Ring puckering of 3-methyleneoxetane

Let x measure the puckering of the four-membered ring in 3-methyleneoxetane (SMILES C=C1COC1), as mass-weighted distance from planarity along a relaxed path, in units of 1.3 √u Å. In cm⁻¹, on the whole line,

H = −9.97 d²/dx² + V, V = 232.6x² + 69.4x⁴.

V was fitted to MP2/def2-TZVP energies for |x| ≤ 1.3 (rms error under 0.5 cm⁻¹); the rounded numbers define H. Bound the lowest even and odd levels, E₀ and E₁, and their difference δ. All claims are about this model, not about experiment.

Bounds, including derived ones and any figure marked "at most", are rounded outwards (lower ones down, upper ones up). Widths, ratios and the percentage come from the printed numbers.

V has a single minimum, at x = 0, with harmonic quantum 96.31. A tangent to V as a function of x² is an oscillator that lies under it:

V ≈ −0.694 + 246.48x² + 69.4(x² − 0.1)².

Dropping the last term gives E₀ ≥ 48.87, from −0.694 + √(9.97·246.48). That falls short of the best upper bound below by 2.6% of the zero-point energy, 50.19. The tangent at x² = 0.3 gives E₁ ≥ 150.62, from −6.246 + 3√(9.97·274.24).

Bazley and Fox keep part of what was dropped: R² ≥ RPR for any projector P. For that take

V = −399.744 + 565.72x² + 69.4(x² − 2.4)².

Its oscillator has states |n⟩ at −399.744 + 75.1015(2n + 1), and R = x² − 2.4 has ⟨n|R|n⟩ = 0.06638(2n + 1) − 2.4 and ⟨n + 2|R|n⟩ = 0.06638√((n + 1)(n + 2)). The rest of V is 69.4R². With P on the first N states of a given parity, only finitely many levels move. For N = 1, R|0⟩ = −2.334|0⟩ + 0.09387|2⟩, so the even block is

[53.296, −15.203; −15.203, −23.625],

with lowest eigenvalue at least −26.53; the first unmoved even level is 276.2. The smaller of the two bounds E₀, and is still below the tangent bound. Upper ends in the table are Ritz values in the same N + 1 states.

N | E₀ | E₁ | δ | width/final δ | time
1 | [−27, 51] | [114, 155] | [63, 182] | 1.1 | 7 ms
2 | [50.1866, 50.1907] | [154.152, 154.200] | [103.961, 104.014] | 0.00051 | 8 ms
3 | [50.1887, 50.1904] | [154.1921, 154.1998] | [104.0017, 104.0111] | 9.0×10⁻⁵ | 7 ms
4 | [50.190346, 50.190364] | [154.199585, 154.199628] | [104.00922, 104.00929] | 6.7×10⁻⁷ | 10 ms
5 | [50.19036300, 50.19036327] | [154.1996224, 154.1996257] | [104.00925, 104.00927] | 1.9×10⁻⁷ | 9 ms

The two brackets separate at N = 1. At N = 2 the lower bound on E₀ is off by at most 0.0038 and the upper one by at most 0.00034. The last row also gives E₂ in [264.90428, 264.90433] and E₃ in [381.36504, 381.36512]. So the fundamental of 3-methyleneoxetane is 1.080 times the harmonic one, and the next spacing, in [110.704654, 110.704708], is provably larger than δ.

With the same V and other masses, and R chosen afresh for each:

change | kinetic coefficient | N | E₀ | δ | lower end/104.00925
D for H throughout | 7.68 | 5 | [43.8480, 43.8481] | [90.550, 90.551] | 0.871
T for H throughout | 6.32 | 5 | [39.6522, 39.6523] | [81.687, 81.688] | 0.785

Gaps and ratios use the printed bounds unless stated. Intermediate decimals and uncertified values are each rounded from full precision. The final bounds are the row N = 5, and the worked block is the row N = 1.